Bosons with density-assisted hopping on the honeycomb lattice at filling 1

Each site of the infinite honeycomb lattice holds any number of bosons, n = b†b. A site has 3 neighbours.
H = −Σ_⟨ij⟩ K_ij + Σ u_i, with K_ij = b_i†b_j + ½b_i†(n_i + n_j)b_j + h.c. and u = 10n(n − 1).
Bound e, the lowest energy per site at mean density ⟨n⟩ = 1.

Bounds and percentage ranges are rounded outwards (lower ends down, upper ends up). Gaps and other percentages come from the printed numbers.

Anderson's bound writes H as a sum of overlapping cluster Hamiltonians h, each at least its lowest level. Single bonds need no chemical potential here. Each h conserves N = Σ n, so small N can be diagonalized (levels at or near the minimum are rounded down, to certified floors). For the tail of large N, h is bounded by a sum of one-site floors, since K_ij ≤ κ_i + κ_j with κ = ½n + n².
A bond has h = −K₁₂ + (1/3)(u₁ + u₂). On |1, 1⟩, |2, 0⟩ (symmetrized) it is [0, −3; −3, 20/3]. For N = 0…2 the lowest levels are 0, −1, −1.1513. For whole n the floor is (7/3)n² − (23/6)n ≥ 3n − 4.5 on each end, so h ≥ 3N − 9, which is at least 0 from N = 3 on. So e ≥ 3/2 × (−1.1513) ≥ −1.727.

For the star of bonds around a site, let h be 0.67u − 3.94n at the centre, plus the mean of 0.33u + 0.12n − 1.5K over its 3 neighbours. For N = 0…8 the lowest levels are 0, −4.12, −4.61, −4.89, −4.9066, −4.077, −2.782, −1.043, 1.203. For whole n the floor is 5.2n² − 11.39n ≥ 2n − 8.19 on the centre and 0.6n² − 1.31n ≥ 2n − 4.53 on each of 3 tips, so h ≥ 2N − 21.78, which is at least −3.78 from N = 9 on. The stars add up to H with u replaced by u − 3.82n, so e ≥ 3.82 − 4.9066 ≥ −1.087.

Trial states bound e from above. The best Gutzwiller product of one-site states that was found has probabilities P(0), P(1), … ≈ 0.093, 0.817, 0.088, 0.002, <0.001, … with |⟨b⟩| = 0.68. From its unrounded amplitudes, on-site energy 1.9002 and hopping −2.2607 give e ≤ −0.360. Products of clusters of 2 sites, holding 1/3 of the bonds, give −0.446. Those of 4 sites, holding 1/2 of the bonds, give −0.499. A pair gas starts from n = 1 everywhere, with energy 0. Exciting a bond to (|2, 0⟩ + |0, 2⟩)/√2 costs Δ = 20, with matrix element τ = 3. Let ψ be the square root of a distribution that excites disjoint bonds with weight y² each, y = 0.14. As ψ ≥ 0 and no off-diagonal element of H is positive, other hops can be dropped, and a bond that is excited with probability w adds at most w(Δ − 2τ/y). The monomer–dimer recursion gives w ≥ 0.01787. With 3/2 bonds per site that adds at most −0.612, so e ≤ −0.612.

In the table, a cluster's bonds first have equal weights within a class, each with its share of its ends. Then each u, n and bond gets its own weight. The chemical potential is optimized for every entry. Sectors up to the listed N are certified one by one, on symmetric states, which hold the lowest level by Perron–Frobenius. A double star is a bond and every bond that touches it. Gaps from the reweighted bounds to −0.612 are relative to T = 1.15, the size of the retained hopping energy in the pair gas.
clusters | sites | N ≤ | states in the largest sector | e ≥ (equal) | e ≥ (reweighted) | gap | seconds
bonds | 2 | 24 | 13 | −1.727 | −1.727 | 97% | 0.06
stars | 4 | 8 | 41 | −1.146 | −1.087 | 41% | 0.09
double stars | 6 | 17 | 4158 | −1.047 | −0.953 | 30% | 1
hexagons | 6 | 11 | 392 | −1.075 | −1.075 | 40% | 0.1

Once averaged over the lattice's symmetries, a state has the same ⟨n⟩, ⟨u⟩ and ⟨K⟩ throughout each class, and reweighting exploits that. The optimum of the equally weighted double stars has these uncertified averages:
part | averages | its best share of the class's u or K
α: 2 sites of degree 3 | ⟨n⟩ = 1.00, ⟨u⟩ = 1.44 | 0.80
β: 4 sites of degree 1 | ⟨n⟩ = 1.00, ⟨u⟩ = 0.92 | 0.20
1 bond α–α | ⟨K⟩ = 1.30 | 0.36
4 bonds α–β | ⟨K⟩ = 1.58 | 0.64
After reweighting, ⟨u⟩ = 1.34 on sites and ⟨K⟩ = 1.53 on bonds. Leaving the weights of n, of u or of the bonds unoptimized gives −0.985, −1.034 or −1.004. With all weights free, also making equivalent sites agree on every P(n) up to n = 4 adds nothing visible. At the reweighted optimum (−0.953) the 6-site cluster has N = 6. Thus −0.953 ≤ e ≤ −0.612, and the Gutzwiller bound is too high by 21% to 52% of T.

With the hopping scaled by s, using reweighted double stars:
s | e ≥ | Gutzwiller e ≤ | its largest |⟨b⟩|
1/4 | −0.045 | 0.000 | 0
1/2 | −0.195 | 0.000 | 0
3/4 | −0.482 | −0.004 | 0.27
5/4 | −1.626 | −1.061 | 0.81
As e is concave in s, the true hopping energy at s = 1 is at least (−1.626 + 0.612)/0.25 = −4.056 and at most (−0.612 + 0.195)/0.5 = −0.834.